Proving Temple's hypothesis for ¹A₁, ³B₂ and ¹B₂ in Li₃⁷⁺ (isosceles triangle with apex angle 120°, R = 1.5 bohr)

Two electrons move in the continuum around fixed nuclei: Li(1) and Li(3) are each a distance R from Li(2), at an angle of 120°, where R = 1.5. In atomic units Ĥ = h₁ + h₂ + 1/r₁₂, with h = −∇²/2 − 3/r_Li(1) − 3/r_Li(2) − 3/r_Li(3). Energies omit the nuclear repulsion, 2·9/1.5 + 9/2.598 ≈ 15.464. The point group is C2v, with Li(1) at (0, 1.30, −0.25), Li(2) at (0, 0, 0.50) and Li(3) at (0, −1.30, −0.25). In each of the sectors ¹A₁ (totally symmetric), ³B₂ (transforming like y) and ¹B₂, the levels are E₀ ≤ E₁ ≤ …, with each multiplet counted once. How much repulsion must a bound on E₁ keep for Temple's inequality to bound E₀?

Bounds are rounded outwards (lower ones and ρ down, upper ones up). Gaps and widths come from the printed numbers, and the gaps are rounded up.

For a normalized ψ of K symmetrized correlated Gaussians, λ = ⟨Ĥ⟩ is an upper bound and r = (Ĥ − λ)ψ is the residual. If λ < ρ ≤ E₁, then (Ĥ − E₀)(Ĥ − ρ) ≥ 0, which gives Temple's E₀ ≥ λ − ‖r‖²/(ρ − λ). Even with half its kinetic energy, h is certified to stay above −15.1. So with T the electrons' kinetic energy and any s > 0, Ĥ + c ≥ (T + s)/2 for c = 30.2 + s/2. Dividing the product by Ĥ + c discounts the residual's short wavelengths, and gives the weighted bound E₀ ≥ λ − μ(ρ + c)/(ρ − λ) for a certified μ ≥ 2⟨r|(T + s)⁻¹|r⟩. Both norms are rounded up far enough to cover the rounding of λ.

The states of h below −2.68 are counted by the eigenvalues above 1 of its Birman–Schwinger kernel. Expanding that in 1518 Sturmians, with a bound on the rest, shows that eigenvalue number 16 is at most 0.971, so there are only 15: 7×a₁ + 4×b₂ + 3×b₁ + a₂. Gaussian orbitals |i⟩ approximate those, and 4×a₁ + 2×b₁ + 3×b₂ + a₂ more, marked °, allow for correlation. Bounds on their residuals prove h ≥ Σ eᵢ|i⟩⟨i| − 2.68(1 − P), where P projects on all 25. These are the main ones used below, with their radius about the centre of charge, their mean inverse distance from each kind of centre (which shows where they sit) and their e:

orbital | √⟨r²⟩ | ⟨1/r_Li(1)⟩ | ⟨1/r_Li(2)⟩ | e
1a₁ | 0.821 | 0.81 | 2.62 | −8.653
1b₂ | 1.37 | 1.69 | 0.71 | −7.709
2a₁ | 1.32 | 1.58 | 1.16 | −7.484
3a₁ | 1.24 | 0.75 | 0.94 | −4.668
2b₂ | 1.4 | 0.80 | 1.01 | −4.266
4a₁ | 1.7 | 0.59 | 0.97 | −3.857
5a₁ | 1.8 | 0.66 | 0.77 | −3.489
3b₂ | 1.9 | 0.72 | 0.63 | −3.449
4b₂ | 2.2 | 0.69 | 0.48 | −3.156
6a₁ | 2.2 | 0.56 | 0.62 | −3.104
6b₂° | 2.0 | 0.80 | 0.68 | −1.750
10a₁° | 1.7 | 0.87 | 1.88 | −1.688
7b₂° | 2.1 | 1.43 | 0.54 | −1.177

Without repulsion a configuration has its bare energy, the sum of its e. A state with an electron outside P is only known to lie above −8.653 − 2.68 = −11.333, a ceiling on every bound from these orbitals. Bazley's projection restores part of the repulsion: by Cauchy–Schwarz, 1/r₁₂ is at least the operator that is (Q r₁₂ Q)⁻¹ on a set Q of configurations and 0 elsewhere, so that replacement lowers every level. A bound is set either by an eigenvalue of the matrix inside Q or by something left outside. Q starts from the lowest two configurations. Each later step adds the lowest one outside if that holds the bound down, and otherwise the one that gains most at that step. The first few give a certificate: with their bare energies D on a diagonal and a rounded matrix M ≥ Q r₁₂ Q, completing squares in D + M⁻¹ − x leaves as many negative ones as there are eigenvalues below x. That is done with the exact M⁻¹ and shown rounded, without terms under 0.0005, and rounding M and x can leave it a little below the table's row for the same configurations. The conclusions use each table's last row, and not these short certificates. Each table also shows how far below λ the two bounds on E₀ fall with that ρ, rounded up.

¹A₁ has 11·12/2 (a₁⊗a₁) + 7·8/2 (b₂⊗b₂) + 5·6/2 (b₁⊗b₁) + 2·3/2 (a₂⊗a₂) = 112 configurations. With K = 256 (61 s), λ = −16.064072, ‖r‖² = 0.572, s = 5, c = 32.7 and μ = 1.02×10⁻⁵.

added to Q | its bare energy | ρ set by | ρ | ρ − λ | Temple gap | weighted gap
nothing |  | 1a₁ 2a₁ | −16.137 | −0.072928 | no bound | no bound
(1a₁)² | −8.653 − 8.653 = −17.306 | 1a₁ 2a₁ | −16.137 | −0.072928 | no bound | no bound
1a₁ 2a₁ | −8.653 − 7.484 = −16.137 | (1b₂)² | −15.418 | 0.646072 | 0.886 | 0.000273
(1b₂)² | −7.709 − 7.709 = −15.418 | Q's matrix | −15.223 | 0.841072 | 0.681 | 0.000212
1a₁ 4a₁ | −8.653 − 3.857 = −12.510 | Q's matrix | −15.209 | 0.855072 | 0.669 | 0.000209
1a₁ 10a₁° | −8.653 − 1.688 = −10.341 | Q's matrix | −15.199 | 0.865072 | 0.662 | 0.000207
1a₁ 5a₁ | −8.653 − 3.489 = −12.142 | Q's matrix | −15.184 | 0.880072 | 0.650 | 0.000204
all 112 |  | Q's matrix | −15.109 | 0.955072 | 0.599 | 0.000188

In this order it takes two configurations to lift ρ above λ. For the first three, with x = −15.224:

rows of M | rows of M⁻¹, to four decimals | diagonal of D + M⁻¹ − x
0.926  −0.364  0.161 | 1.2082  0.3154  −0.0248 | −0.8738
−0.364  1.356  −0.488 | 0.3154  0.9085  0.2401 | −0.0045
0.161  −0.488  1.635 | −0.0248  0.2401  0.6857 | 0.4917

The quadratic form is about −0.874(v₁ − 0.361v₂ + 0.028v₃)² + 0.492(v₃ + 0.469v₂)² + 0.0009v₂². Outside Q nothing is below (2a₁)² at −14.968, so E₁ ≥ −15.224, against the table's −15.223.

³B₂ has 11·7 (a₁⊗b₂) + 5·2 (b₁⊗a₂) = 87 configurations. With K = 256 (58 s), λ = −15.715236, ‖r‖² = 0.444, s = 5, c = 32.7 and μ = 5.93×10⁻⁶.

added to Q | its bare energy | ρ set by | ρ | ρ − λ | Temple gap | weighted gap
nothing |  | 1b₂ 2a₁ | −15.193 | 0.522236 | 0.851 | 0.000199
1a₁ 1b₂ | −8.653 − 7.709 = −16.362 | 1b₂ 2a₁ | −15.193 | 0.522236 | 0.851 | 0.000199
1b₂ 2a₁ | −7.709 − 7.484 = −15.193 | Q's matrix | −14.753 | 0.962236 | 0.462 | 0.000111
2a₁ 2b₂ | −7.484 − 4.266 = −11.750 | Q's matrix | −14.744 | 0.971236 | 0.458 | 0.000110
2a₁ 3b₂ | −7.484 − 3.449 = −10.933 | Q's matrix | −14.737 | 0.978236 | 0.454 | 0.000109
2a₁ 6b₂° | −7.484 − 1.750 = −9.234 | Q's matrix | −14.734 | 0.981236 | 0.453 | 0.000109
1b₂ 6a₁ | −7.709 − 3.104 = −10.813 | Q's matrix | −14.733 | 0.982236 | 0.453 | 0.000109
all 87 |  | Q's matrix | −14.727 | 0.988236 | 0.450 | 0.000108

Dropping the repulsion already gives ρ > λ. For the first three, with x = −14.745:

rows of M | rows of M⁻¹, to four decimals | diagonal of D + M⁻¹ − x
1.710  −0.363  −0.179 | 0.6139  0.1009  0.0738 | −1.0031
−0.363  2.393  −0.253 | 0.1009  0.4407  0.0706 | −0.0073
−0.179  −0.253  1.835 | 0.0738  0.0706  0.5619 | 3.5569

The quadratic form is about 3.557(v₃ + 0.021v₁ + 0.020v₂)² − 1.005(v₁ − 0.099v₂)² + 0.0011v₂². Outside Q nothing is below 1a₁ 2b₂ at −12.919, so E₁ ≥ −14.745, against the table's −14.744.

¹B₂ has 11·7 (a₁⊗b₂) + 5·2 (b₁⊗a₂) = 87 configurations. With K = 256 (58 s), λ = −15.5439979, ‖r‖² = 0.393, s = 5, c = 32.7 and μ = 5.58×10⁻⁶.

added to Q | its bare energy | ρ set by | ρ | ρ − λ | Temple gap | weighted gap
nothing |  | 1b₂ 2a₁ | −15.193 | 0.3509979 | 1.12 | 0.0002784
1a₁ 1b₂ | −8.653 − 7.709 = −16.362 | 1b₂ 2a₁ | −15.193 | 0.3509979 | 1.12 | 0.0002784
1b₂ 2a₁ | −7.709 − 7.484 = −15.193 | Q's matrix | −13.903 | 1.6409979 | 0.240 | 0.0000640
2a₁ 2b₂ | −7.484 − 4.266 = −11.750 | Q's matrix | −13.886 | 1.6579979 | 0.238 | 0.0000634
2a₁ 4b₂ | −7.484 − 3.156 = −10.640 | Q's matrix | −13.874 | 1.6699979 | 0.236 | 0.0000630
2a₁ 7b₂° | −7.484 − 1.177 = −8.661 | Q's matrix | −13.862 | 1.6819979 | 0.234 | 0.0000625
1b₂ 3a₁ | −7.709 − 4.668 = −12.377 | Q's matrix | −13.851 | 1.6929979 | 0.233 | 0.0000622
all 87 |  | Q's matrix | −13.725 | 1.8189979 | 0.217 | 0.0000583

Dropping the repulsion already gives ρ > λ. For the first three, with x = −13.888:

rows of M | rows of M⁻¹, to four decimals | diagonal of D + M⁻¹ − x
1.388  −0.326  0.051 | 0.7888  0.2918  0.0048 | −1.6852
−0.326  0.884  −0.166 | 0.2918  1.2602  0.1137 | −0.0448
0.051  −0.166  1.709 | 0.0048  0.1137  0.5960 | 2.7340

The quadratic form is about 2.734(v₃ + 0.002v₁ + 0.042v₂)² − 1.685(v₁ − 0.173v₂)² + 0.0009v₂². Outside Q nothing is below 1a₁ 2b₂ at −12.919, so E₁ ≥ −13.888, against the table's −13.886.

Below, E₀ is enclosed by λ and the smallest gap. Separate Ritz calculations bound E₁ from above. The width of E₀'s enclosure is given relative to the ionization energy (the ion's ground energy, from a separate trial function, less this level's upper bound: −8.647 + 16.064 = 7.417 for ¹A₁, −8.647 + 15.715 = 7.068 for ³B₂, −8.647 + 15.543 = 6.896 for ¹B₂).

sector | leading configurations of E₀ → E₁ (uncertified) | E₀ | width | E₁ | E₁ − E₀
¹A₁ | (1a₁)² (78%) → 1a₁ 2a₁ (44%) | [−16.064260, −16.064072] | 0.0025% | [−15.109, −15.002] | [0.955, 1.063]
³B₂ | 1a₁ 1b₂ (98%) → 1b₂ 2a₁ (98%) | [−15.715344, −15.715236] | 0.0015% | [−14.727, −14.705] | [0.988, 1.011]
¹B₂ | 1a₁ 1b₂ (95%) → 1b₂ 2a₁ (92%) | [−15.5440562, −15.5439979] | 0.00085% | [−13.725, −13.519] | [1.818, 2.026]

The lowest triplet is ³B₂, as the same methods give ³A₁ ≥ −15.460, ³B₁ ≥ −12.534 and ³A₂ ≥ −11.804.